Quantum Max Cut on a triangular prism

On 6 qubits, hᵢⱼ = (1 − SWAPᵢⱼ)/2 projects on a singlet. Bound the top eigenvalue λ of Σ hᵢⱼ over the 9 edges 1–2, 1–3, 1–4, 2–3, 2–5, 3–6, 4–5, 4–6, 5–6.

Bounds are rounded outwards (lower ones down, upper ones up). Percentages come from the printed bounds, and the share of λ that the matching achieves is rounded down.

Any state's score bounds λ from below. A maximum cut, {1,5,6} | {2,3,4}, misses 2–3, 5–6, and scores 7/2 as a product state. Singlets on the matching 1–4, 2–5, 3–6 leave 1/4 on the other edges, and score 3 + 6/4 = 4.5.

From above, a star of d edges has Σh ≤ (d+1)/2, so the positive parts of 2⟨h⟩ − 1 form a fractional matching. Its dual, yᵢ + yⱼ ≥ 1 with y = 1/2 on every vertex, gives λ ≤ (9 + 3)/2 = 6.

Squares of Hermitian operators are nonnegative, and expand by h² = h and {hᵢⱼ, hᵢₖ} = (hᵢⱼ + hᵢₖ − hⱼₖ)/2. Images are under the 12 symmetries generated by (1 2)(4 5), (2 3)(5 6) and (1 4)(2 5)(3 6).
  (9 − 4(h₁₂ + h₁₃) − 6h₁₄)² = 81 − 36(h₁₂ + h₁₃) − 48h₁₄ − 8h₂₃ − 12(h₂₄ + h₃₄), weight 3, 6 images
  (3 − 2(h₁₂ + h₁₃ + h₂₃))² = 9 − 6(h₁₂ + h₁₃ + h₂₃), weight 8, 2 images
The weighted sum is ≥ 0, with constant 6×3×81 + 2×8×9 = 1602. Dropping non-edges, each coefficient of −h should reach 288:
  1–2, 1–3, 2–3, 4–5, 4–6, 5–6: 2×3×36 + 3×8 + 8×6 = 288
  1–4, 2–5, 3–6: 2×3×48 = 288
So λ ≤ 1602/288 = 5.5625.

Diagonalization certifies 5.30277 ≤ λ ≤ 5.30278. Measured from the lower end, the stars are 13% off and these squares 4.9%. At level k of a hierarchy, a semidefinite program finds the best sum of squares of degree-k polynomials in Paulis or swaps:
  Pauli level 1 (3 moments): λ ≤ 6.7501, 27% off
  swap level 1 (11 moments): λ ≤ 5.30278, <0.001% off
  Pauli level 2 (11 moments): λ ≤ 5.30278, <0.001% off
  swap level 2 (16 moments): λ ≤ 5.30278, <0.001% off

Total spin 3 scores 0. For each lower total spin S, the top eigenvalue, and its bound from swap level 1 with ⟨hS²⟩ = S(S+1)⟨h⟩ imposed:
  S = 2, irrep [5,1], dimension 6 − 1 = 5: 2.5; bound 2.509
  S = 1, irrep [4,2], dimension 15 − 6 = 9: x/2 ≈ 4.281, where x² − 13x + 38 = 0; bound 4.386
  S = 0, irrep [3,3], dimension 20 − 15 = 5: x/2 ≈ 5.303, where x² − 14x + 36 = 0; bound 5.303
Only S = 0 has a bound reaching λ.

By the printed squares alone, the matching achieves 4.5/5.5625 ≥ 80.8% of λ.